Spin conditions in density-matrix bounds: HPP⁻ with P1–P2 at 4 Å, (6e, 6o)

The model geometry is Cs, with these bond lengths in Å: P1–P2 2.01; P2–H 1.50. Angle: H–P2–P1 108°. From there P1–P2 is set to 4 Å, the pieces moving rigidly. H is the Coulomb Hamiltonian of 6 electrons in the 6 natural orbitals of a CASSCF/cc-pVDZ solution, averaged equally over ³A″ and ¹A′, with 13 inner orbitals (10 a′, 3 a″) kept full. This finite model is defined by its integrals in double precision, and its lower bounds say nothing about the continuum.

Orbitals (Cs labels; main atomic weights):
1 (a′): σ(P2–H); H 1s 51%, P2 3p 47%
2 (a′): σ(P1–P2); P1 3p 59%, P2 3p 40%
3 (a′): P1 3p
4 (a″): P1 3pπ
5 (a′): σ*(P1–P2); P2 3p 58%, P1 3p 40%
6 (a′): σ*(P2–H); P2 3p 47%, H 1s 45%

The determinant Φ with occupations |221100⟩ and unpaired spins up lies at −681.8756 hartree. E is H's lowest triplet eigenvalue, in millihartree (mEh) from there, and −E will be called the correlation energy. How much does each way of imposing the spin tighten the lower bound, and can the bounds order the triplet and the singlet of this H?

Energy bounds are rounded outwards (lower ones down, upper ones up). The gaps and percentages that follow come from the printed numbers.

⟨H⟩ is linear in the one- and two-electron density matrices (the moments), so its minimum under conditions that every state obeys is a lower bound, here certified in interval arithmetic. The minimizing moments are called the optimum. With annihilators a, occupations n = a†a and their total N, ⟨B†B⟩ ≥ 0 for any linear combination B of monomials aa (D), a†a† (Q) or a†a (G). For aaa (T1) or a†aa (T2), the three-electron terms cancel in ⟨B†B + BB†⟩ ≥ 0. T2′ is ⟨B†B + CC†⟩ ≥ 0, where C is of type a†aa and B adds single annihilators to it.

Full CI (99 ³A″ functions) gives a state Ψ with the leading weights |221100⟩ 0.548, |211110⟩ 0.243, |201120⟩ 0.193, |021102⟩ 0.0076, |011112⟩ 0.0034, |001122⟩ 0.0027 and occupations 1.972, 1.360, 1.000, 1.000, 0.640, 0.028. With such a weight, Φ may lie well above the Hartree–Fock determinant, which would make relative gaps look smaller. Ψ proves E ≤ −106.816 and is numerically exact, so a lower bound's gap to that is its own slack. The lowest singlet (¹A′, led by |222000⟩ 0.390, |220200⟩ 0.361) is at most −41.897, the lowest quintet (⁵A″, led by |211110⟩ 0.985, |011112⟩ 0.014) is at most −98.8 and the lowest septet (⁷A″, led by |111111⟩ 1.00) is at most 318.4.

With only ⟨X(N − 6)⟩ = 0, for X = 1 or a†a, every spin is admitted. ⟨X(S_z − 1)⟩ = 0 admits every S ≥ 1. ⟨S²⟩ = 2 on spin-averaged moments admits mixtures, such as 2/3 singlet and 1/3 quintet (2/3×0 + 1/3×6 = 2). Those trial states give 2/3×(−41.897) + 1/3×(−98.8) ≈ −60.9, which is above E, so this mixture does no harm. One can also fix ⟨S²⟩ together with any S_z of the triplet. In the top component, S_z = 1, which is Ψ's and has 4 ↑ and 2 ↓ electrons, ⟨S₋S₊⟩ = 2 − 1×2 = 0, so ⟨XS₊⟩ = 0 as well.

Lower bounds on E, with gaps over the correlation energy (– was not run):
imposed | moments | DQG | DQG+T1 | DQG+T1+T2′ | seconds | ⟨S²⟩ at DQG
no spin | 237 | −111.90 (4.8%) | −107.868 (0.98%) | −106.861 (0.042%) | 0.09/0.2/0.9 | 1.76
S², averaged | 237 | −111.78 (4.6%) | −107.124 (0.29%) | −106.861 (0.042%) | 0.09/0.2/0.9 | 2.00
S_z = 1 alone | 578 | −107.966 (1.1%) | −106.857 (0.038%) | – | 0.4/0.7 | 2.06
S², S_z = 0 | 578 | −111.75 (4.6%) | −107.078 (0.25%) | – | 0.4/0.7 | 2.00
S², S_z = 1, S₊ | 578 | −107.832 (0.95%) | −106.851 (0.033%) | −106.819 (0.0028%) | 0.4/0.7/3.9 | 2.00

The top component closes 80% of the averaged DQG gap.

With S_z = 1 alone, the DQG optimum breaks ⟨XS₊⟩ = 0 for X = a†₃↓a₃↑.
term of XS₊ | Ψ | that optimum
a†₁↑a†₃↓a₃↑a₁↓ | 0.000 | 0.001
a†₂↑a†₃↓a₃↑a₂↓ | −0.060 | −0.055
n₃↓ − n₃↑n₃↓ | 0.062 | 0.075
a†₃↓a†₄↑a₄↓a₃↑ | 0.062 | 0.074
a†₃↓a†₅↑a₅↓a₃↑ | −0.064 | −0.051
a†₃↓a†₆↑a₆↓a₃↑ | 0.000 | −0.002
sum | 0.000 | 0.042

Even in the top component, the DQG optimum violates T1, for example on orbitals 1 [σ(P2–H)], 5 [σ*(P1–P2)] and 6 [σ*(P2–H)]. For B = a₆↓a₅↑a₁↓ (braces are anticommutators), {B†, B} = n₁↓n₅↑n₆↓ + (1−n₁↓)(1−n₅↑)(1−n₆↓) = 1 − n₁↓ − n₅↑ − n₆↓ + n₁↓n₅↑ + n₁↓n₆↓ + n₅↑n₆↓ has the mean 0.001 in Ψ, but −0.003 in that optimum. Alone, this inequality gives E ≥ −107.769, closing 6.2% of the gap.

There too, the DQG optimum violates T2, for example on orbitals 1 [σ(P2–H)], 2 [σ(P1–P2)], 5 [σ*(P1–P2)] and 6 [σ*(P2–H)]. Take B₁ = a†₅↑a₆↑a₁↑ and B₂ = a†₂↓a₆↓a₁↑.
rounded mean of | Ψ | DQG
{B₁†, B₁} = n₁↑(1−n₅↑)n₆↑ + (1−n₁↑)n₅↑(1−n₆↑) = n₅↑ − n₁↑n₅↑ + n₁↑n₆↑ − n₅↑n₆↑ | 0.001 | 0.001
{B₂†, B₂} = n₁↑(1−n₂↓)n₆↓ + (1−n₁↑)n₂↓(1−n₆↓) | 0.000 | −0.001
{B₁†, B₂} = −[n₁↑ + (1−n₁↑)]a†₂↓a†₆↑a₆↓a₅↑ = −a†₂↓a†₆↑a₆↓a₅↑ | 0.000 | 0.004
The last column's −0.001 for B₂ is already impossible, and the cross term makes it worse. For B = B₁ − B₂, ⟨B†B + BB†⟩ = 0.001 − 0.001 − 2×0.004 = −0.008, against 0.001 in Ψ. Alone, this 2×2 block gives E ≥ −107.770, closing 6.1% of the gap.

With averaged moments, the DQG optimum violates T1, for example on orbitals 2 [σ(P1–P2)], 4 [P1 3pπ] and 5 [σ*(P1–P2)]. Take B₁ = a₄↑a₂↓a₂↑ and B₂ = a₅↑a₄↓a₂↑.
rounded mean of | averaged Ψ | DQG
{B₁†, B₁} = n₂↑n₂↓n₄↑ + (1−n₂↑)(1−n₂↓)(1−n₄↑) = 1 − n₂↑ − n₂↓ − n₄↑ + n₂↑n₂↓ + n₂↑n₄↑ + n₂↓n₄↑ | 0.376 | 0.470
{B₂†, B₂} = n₂↑n₄↓n₅↑ + (1−n₂↑)(1−n₄↓)(1−n₅↑) | 0.124 | 0.011
{B₁†, B₂} = [n₂↑ + (1−n₂↑)]a†₂↓a†₄↑a₅↑a₄↓ = a†₂↓a†₄↑a₅↑a₄↓ | −0.197 | −0.147
In the last column the cross term's size exceeds the Cauchy–Schwarz limit √(0.470×0.011) = 0.072. For B = B₁ + 3B₂, ⟨B†B + BB†⟩ = 0.470 + 9×0.011 − 6×0.147 = −0.313, against 0.310 in the averaged Ψ.

The singlet is bounded with averaged moments and ⟨S²⟩ = 0. With the top component's bounds and the two trial energies, that encloses its height above the triplet.
conditions | singlet ≥ | at least | at most
DQG | −47.13 | −47.13 − (−106.816) = 59.686 | −41.897 − (−107.832) = 65.935
DQG+T1 | −42.788 | −42.788 − (−106.816) = 64.028 | −41.897 − (−106.851) = 64.954
DQG+T1+T2′ | −41.965 | −41.965 − (−106.816) = 64.851 | −41.897 − (−106.819) = 64.922
DQG proves that the triplet is the lower of the two in these orbitals, and the last rung pins the splitting to a width of 0.071, or 0.11% of the trial energies' difference.